NH₄¹⁰⁺ as a regular pentagon: a lower bound from the local energy of a combination of Slater functions

An electron moves around these fixed nuclei, with positions (x, y, z) in bohr:
  1: charge 7 at (0.007, 0, 0)
  2: charge 1 at (−0.345, 0.485, 0)
  3: charge 1 at (−0.916, 0.3, 0)
  4: charge 1 at (−0.916, −0.3, 0)
  5: charge 1 at (−0.345, −0.485, 0)
E is the ground-state energy. In atomic units, without the constant repulsion between the nuclei, H = −∇²/2 + V, where V is the sum over the nuclei of −(charge)/(distance from the nucleus). Write Δ for ∇².
A variational calculation with many Gaussians gives E ≈ −29.923 (computed). The task is to prove a lower bound without a basis set.

Terms that are alike share a coefficient, and are written as sums:
  Σ is over all the nuclei
  Σ_A is over nucleus 1
  Σ_B is over nuclei 2 and 5
  Σ_C is over nuclei 3 and 4
  Σ_K is over the pairs (1, 2) and (1, 5), 0.60 apart
  Σ_L is over the pairs (2, 3) and (5, 4), 0.60 apart
  Σ_M is over the pair (3, 4), 0.60 apart
Inside a sum, a is the electron's distance from the first nucleus and b from the second. So |∇a| = 1 and Δa = 2/a, and c = ∇a·∇b is the cosine of the angle between the directions to the two nuclei. Also r² = x² + y² + z².

For a positive function P, which may have cusps but no kink across a surface, the local energy of φ = P is
  W = Hφ/φ = V − ΔP/(2P).
For any state ψ, integration by parts gives ⟨ψ|H − W|ψ⟩ = ∫|∇ψ − ψ∇φ/φ|²/2 ≥ 0, so E ≥ inf W (Barta's inequality). If P is a linear combination of fixed functions, W ≥ a given bound is one linear constraint on the coefficients for each point, so the best bound comes from linear programs, and needs no integrals. Only a few constraints are active. Adding a multiple of f to P changes W at the rate ((V − W)f − Δf/2)/P. The sum of these rates, weighted by the active constraints' Lagrange multipliers, is the rate at which the best bound starts to change, so it gives the coefficient's sign. The exception is an f that outgrows P far away, as a negative coefficient would then make P negative. Limits are for ε → 0⁺. Where W diverges, the constraint is that its leading coefficient is not negative, and the rates are those of that coefficient. The rates use the printed coefficients. Multipliers and optimized values are only computed. The multipliers add up to 1, apart from those where W diverges, and negligible ones are left out. “Proved” means that P > 0 and W ≥ the bound were verified for all configurations by interval arithmetic on boxes, with 1/r as a coordinate far away, and with each pole bounded through its coefficient. Proved bounds are rounded down, and the gaps and their percentages come from the bounds and E as printed.

Far away, W tends to −k²/2 if P falls off as exp(−kr), so the bound can only approach E if k ≤ √(−2E) ≈ 7.74. Start with equal orbitals on all the nuclei, P = Σ(exp(−7.1a)). At a nucleus, W has a pole with coefficient 7.1/P minus the charge. For one nucleus of each kind:
  nucleus 1: P ≈ 1.030, coefficient −0.107
  nucleus 2: P ≈ 1.030, coefficient 5.893
  nucleus 3: P ≈ 1.030, coefficient 5.893
A negative pole leaves W unbounded below, so this gives no bound.

Each new term comes from a scan of simple ones, with exponents and constants sized from the variational calculation. Every candidate in turn is added, with all the coefficients roughly optimized, and is set aside if that fails or makes them very large. One of the rest is picked by how close its bound comes to the computed E, with a penalty for a long formula. The other candidates shown are sampled afterwards, favouring those that gain, but leaving out any that beat it or nearly tie. Pairs of the candidates shown are tried too, though some may be skipped. A pair is kept only if it looks clearly better than those tried that include the term picked and have no tiny coefficient. The search also tries dropping a term that it added earlier. These tries are reported only when they are adopted.

Round 1. About 110 candidates are tried for a term βf, including these:
  f = x exp(−7.1√(0.03 + r²))/(0.03 + r²), Δf = (−35.5x/((0.03 + r²)√(0.03 + r²)) − 10x/(0.03 + r²)² + 50.41r²x/(0.03 + r²)² + 35.5r²x/((0.03 + r²)²√(0.03 + r²)) + 8r²x/(0.03 + r²)³) exp(−7.1√(0.03 + r²)).
  f = Σ_K((a − b)² exp(−3.55a − 3.55b)), Δf = Σ_K((4(a − b)/a − 7.1(a − b)²/a − 4(a − b)/b − 7.1(a − b)²/b + 4(1 − c) + 25.205(1 + c)(a − b)²) exp(−3.55a − 3.55b)).
  f = Σ_M(ab exp(−3.55a − 3.55b)), Δf = Σ_M((2a/b + 2b/a − 7.1a(2 + c) − 7.1b(2 + c) + 2c + 25.205ab(1 + c)) exp(−3.55a − 3.55b)). It outgrows P far away, so β ≥ 0.
  f = exp(−10√(0.03 + r²)), Δf = (100r²/(0.03 + r²) + 10r²/((0.03 + r²)√(0.03 + r²)) − 30/√(0.03 + r²)) exp(−10√(0.03 + r²)).
  f = Σ_L((a − b)² exp(−3.55a − 3.55b)), Δf = Σ_L((4(a − b)/a − 7.1(a − b)²/a − 4(a − b)/b − 7.1(a − b)²/b + 4(1 − c) + 25.205(1 + c)(a − b)²) exp(−3.55a − 3.55b)).
  f = Σ_M((a + b) exp(−3.55a − 3.55b)), Δf = Σ_M((2/a − 7.1(a + b)/a + 2/b − 7.1(a + b)/b − 14.2(1 + c) + 25.205(1 + c)(a + b)) exp(−3.55a − 3.55b)). It outgrows P far away, so β ≥ 0.
With all the coefficients optimized again:
  f | best β | bound
  x exp(−7.1√(0.03 + r²))/(0.03 + r²) | −0.24 | −74
  Σ_K((a − b)² exp(−3.55a − 3.55b)) | −12 | −852
  Σ_M(ab exp(−3.55a − 3.55b)) | no bound
  exp(−10√(0.03 + r²)) | −0.091 | −36
  Σ_L((a − b)² exp(−3.55a − 3.55b)) | −16 | −34
  Σ_M((a + b) exp(−3.55a − 3.55b)) | no bound
Keep Σ_L((a − b)² exp(−3.55a − 3.55b)), so that P = Σ(exp(−7.1a)) + β Σ_L((a − b)² exp(−3.55a − 3.55b)).
With β = −17, E ≥ −34.4 is proved, which leaves a gap of 4.5 to the computed E.
At the optimum, the active constraint is:
  (1) (−0.21, 0.18, 0), 0.28 from nucleus 1: multiplier 1

Round 2. About 110 candidates are tried for a term γf, including these:
  f = Σ_K((b² − a²) exp(−10b)), Δf = Σ_K((20a²/b − 60b − 100a² + 40ac + 100b²) exp(−10b)).
  f = Σ_A(a³ exp(−7.1a)), Δf = Σ_A((12a − 56.8a² + 50.41a³) exp(−7.1a)). It outgrows P far away, so γ ≥ 0.
  f = Σ_L(exp(−1.42a − 5.68b)), Δf = Σ_L((−2.84/a − 11.36/b + 2.0164(17 + 8c)) exp(−1.42a − 5.68b)).
  f = Σ_L(exp(−7.1a)/(0.5 + b)), Δf = Σ_L((−14.2/(a(0.5 + b)) + 50.41/(0.5 + b) − 2/(b(0.5 + b)²) + 14.2c/(0.5 + b)² + 2/(0.5 + b)³) exp(−7.1a)).
  f = Σ_A(exp(−7.1a)), Δf = Σ_A((50.41 − 14.2/a) exp(−7.1a)).
With all the coefficients optimized again:
  f | rate at (1) | best γ | bound
  Σ_K((b² − a²) exp(−10b)) | 2.2 | 0.22 | −33.9
  Σ_A(a³ exp(−7.1a)) | 0.042 | 2.5 | −34.3
  Σ_L(exp(−1.42a − 5.68b)) | −0.59 | −0.52 | −34.1
  Σ_L(exp(−7.1a)/(0.5 + b)) | −2.3 | −0.58 | −33.4
  Σ_A(exp(−7.1a)) | 1.8 | 12 | −32.5
Keep Σ_A(exp(−7.1a)), so that P = Σ(exp(−7.1a)) + β Σ_L((a − b)² exp(−3.55a − 3.55b)) + γ Σ_A(exp(−7.1a)).
With γ = 10 and β = −8, E ≥ −32.5 is proved, which leaves a gap of 2.6.
At the optimum, the active constraint is:
  (1) (−0.3, 0.17, 0), 0.32 from nucleus 2: multiplier 1

Round 3. So far k = 7.1. Try other values in P = Σ(exp(−ka)) + β Σ_L((a − b)² exp(−0.5ka − 0.5kb)) + γ Σ_A(exp(−ka)), optimizing the coefficients for each:
  k = 5.5: no bound
  k = 6.1: no bound
  k = 6.7: no bound
  k = 7.1: −32.48
  k = 7.2: set aside (meaning that the optimization failed, or made a coefficient far larger)
  k = 7.7: set aside
So k stays at 7.1.

Round 4. About 110 candidates are tried for a term δf, including these:
  f = Σ_K((a − b)² exp(−3.55a − 3.55b)).
  f = Σ_M((a − b) exp(−7.1a) + (b − a) exp(−7.1b)), Δf = Σ_M((2/a − 14.2(a − b)/a − 2/b + 14.2(c − 1) + 50.41(a − b)) exp(−7.1a) + (−2/a + 2/b − 14.2(b − a)/b + 14.2(c − 1) + 50.41(b − a)) exp(−7.1b)).
  f = Σ_M(b² exp(−7.1a) + a² exp(−7.1b)), Δf = Σ_M((6 − 14.2b²/a + 50.41b² − 28.4bc) exp(−7.1a) + (6 − 14.2a²/b + 50.41a² − 28.4ac) exp(−7.1b)). It outgrows P far away, so δ ≥ 0.
  f = Σ_B(exp(−7.1a)/(0.5 + a)), Δf = Σ_B((−14.2/(a(0.5 + a)) + 50.41/(0.5 + a) − 2/(a(0.5 + a)²) + 14.2/(0.5 + a)² + 2/(0.5 + a)³) exp(−7.1a)).
With all the coefficients optimized again:
  f | rate at (1) | best δ | bound
  Σ_K((a − b)² exp(−3.55a − 3.55b)) | −0.29 | −15 | −31.34
  Σ_M((a − b) exp(−7.1a) + (b − a) exp(−7.1b)) | 0.044 | 0.95 | −32.45
  Σ_M(b² exp(−7.1a) + a² exp(−7.1b)) | −0.020 | no gain (meaning under about 1% of what is left to gain)
  Σ_B(exp(−7.1a)/(0.5 + a)) | −0.65 | −0.25 | −32.29
Keep Σ_K((a − b)² exp(−3.55a − 3.55b)), so that P = Σ(exp(−7.1a)) + β Σ_L((a − b)² exp(−3.55a − 3.55b)) + γ Σ_A(exp(−7.1a)) + δ Σ_K((a − b)² exp(−3.55a − 3.55b)).
With δ = −15, γ = 24 and β = −0.8, E ≥ −31.37 is proved, which leaves a gap of 1.4.
At the optimum, the active constraints are:
  (1) (−0.2, 0, 0), 0.21 from nucleus 1: multiplier 0.95
  (2) (−0.52, 0, 0), 0.50 from nuclei 3 and 4: multiplier 0.03
  (3) (−0.4, 0.34, 0), 0.16 from nucleus 2: multiplier 0.02

Round 5. The term Σ_L((a − b)² exp(−3.55a − 3.55b)) now adds little, as the others alone can reach −31.35.
Drop it, so that P = Σ(exp(−7.1a)) + γ Σ_A(exp(−7.1a)) + δ Σ_K((a − b)² exp(−3.55a − 3.55b)).
With δ = −16 and γ = 22, E ≥ −31.37 is proved, which leaves a gap of 1.4.
At the optimum, the active constraints are:
  (1) (−0.19, 0, 0), 0.20 from nucleus 1: multiplier 0.87
  (2) (−0.53, 0, 0), 0.49 from nuclei 3 and 4: multiplier 0.1
  (3) (−0.47, 0.32, 0), 0.21 from nucleus 2: multiplier 0.03

Round 6. About 110 candidates are tried for a term βf, including these:
  f = Σ_C(a³ exp(−7.1a)), Δf = Σ_C((12a − 56.8a² + 50.41a³) exp(−7.1a)). It outgrows P far away, so β ≥ 0.
  f = x exp(−10√(0.03 + r²)), Δf = (100r²x/(0.03 + r²) + 10r²x/((0.03 + r²)√(0.03 + r²)) − 50x/√(0.03 + r²)) exp(−10√(0.03 + r²)).
  f = Σ_L(exp(−7.1a)/(0.5 + b)).
  f = y² exp(−7.1√(0.1 + r²))/(0.1 + r²), Δf = (2/(0.1 + r²) − 49.7y²/((0.1 + r²)√(0.1 + r²)) − 14y²/(0.1 + r²)² + 50.41r²y²/(0.1 + r²)² + 35.5r²y²/((0.1 + r²)²√(0.1 + r²)) + 8r²y²/(0.1 + r²)³) exp(−7.1√(0.1 + r²)).
  f = Σ_A(a² exp(−7.1a)), Δf = Σ_A((6 − 42.6a + 50.41a²) exp(−7.1a)). It outgrows P far away, so β ≥ 0.
With all the coefficients optimized again:
  f | rates at (1), (2), (3) | weighted sum | best β | bound
  Σ_C(a³ exp(−7.1a)) | −0.0063, 0.21, 0.17 | 0.021 | no gain
  x exp(−10√(0.03 + r²)) | −0.13, −0.0059, 0.0043 | −0.11 | −7.5 | −30.70
  Σ_L(exp(−7.1a)/(0.5 + b)) | −0.19, −0.19, 11 | 0.15 | no gain
  y² exp(−7.1√(0.1 + r²))/(0.1 + r²) | −0.098, −0.053, 0.033 | −0.090 | −3.8 | −30.99
  Σ_A(a² exp(−7.1a)) | −0.0088, 0.15, 0.13 | 0.011 | 9.6 | −31.33
Keep x exp(−10√(0.03 + r²)), so that P = Σ(exp(−7.1a)) + γ Σ_A(exp(−7.1a)) + δ Σ_K((a − b)² exp(−3.55a − 3.55b)) + βx exp(−10√(0.03 + r²)).
With β = −7.5, δ = −16 and γ = 15.6, E ≥ −30.71 is proved, which leaves a gap of 0.79.
At the optimum, the active constraints are:
  (1) (−0.07, 0, 0), 0.077 from nucleus 1: multiplier 0.4
  (2) (−0.55, 0, 0), 0.47 from nuclei 3 and 4: multiplier 0.38
  (3) (0.16, 0.07, 0), 0.17 from nucleus 1: multiplier 0.19
  (4) (−0.49, 0.32, 0), 0.22 from nucleus 2: multiplier 0.03

Round 7. About 100 candidates are tried for a term ηf, including these:
  f = Σ_M(b² exp(−7.1a) + a² exp(−7.1b)). It outgrows P far away, so η ≥ 0.
  f = Σ_M(exp(−7.1a − 3.55b) + exp(−3.55a − 7.1b)), Δf = Σ_M((−14.2/a − 7.1/b + 12.6025(5 + 4c)) exp(−7.1a − 3.55b) + (−7.1/a − 14.2/b + 12.6025(5 + 4c)) exp(−3.55a − 7.1b)).
  f = Σ_L((a − b)² exp(−3.55a − 3.55b)).
  f = Σ_K(b² exp(−7.1a)), Δf = Σ_K((6 − 14.2b²/a + 50.41b² − 28.4bc) exp(−7.1a)). It outgrows P far away, so η ≥ 0.
  f = Σ_C(a³ exp(−7.1a)). It outgrows P far away, so η ≥ 0.
With all the coefficients optimized again:
  f | rates at (1), (2), (3), (4) | weighted sum | best η | bound
  Σ_M(b² exp(−7.1a) + a² exp(−7.1b)) | −0.023, −0.26, −0.0052, 0.47 | −0.095 | no gain
  Σ_M(exp(−7.1a − 3.55b) + exp(−3.55a − 7.1b)) | −0.0017, −0.11, −0.00017, −0.19 | −0.048 | −0.79 | −30.66
  Σ_L((a − b)² exp(−3.55a − 3.55b)) | −0.012, −0.18, −0.0038, −0.31 | −0.083 | −7.7 | −30.46
  Σ_K(b² exp(−7.1a)) | −0.85, −0.063, 0.62, −0.016 | −0.25 | no gain
  Σ_C(a³ exp(−7.1a)) | −0.018, 0.30, −0.0044, 0.23 | 0.11 | 13 | −30.41
Keep Σ_C(a³ exp(−7.1a)), so that P = Σ(exp(−7.1a)) + γ Σ_A(exp(−7.1a)) + δ Σ_K((a − b)² exp(−3.55a − 3.55b)) + βx exp(−10√(0.03 + r²)) + η Σ_C(a³ exp(−7.1a)).
With η = 10, β = −9.3, δ = −15 and γ = 23.5, E ≥ −30.42 is proved, which leaves a gap of 0.50.

In all, P = Σ(exp(−7.1a)) + 23.5 Σ_A(exp(−7.1a)) − 15 Σ_K((a − b)² exp(−3.55a − 3.55b)) − 9.3x exp(−10√(0.03 + r²)) + 10 Σ_C(a³ exp(−7.1a))
gives E ≥ −30.42. The gap is 1.7% of the binding energy, −E.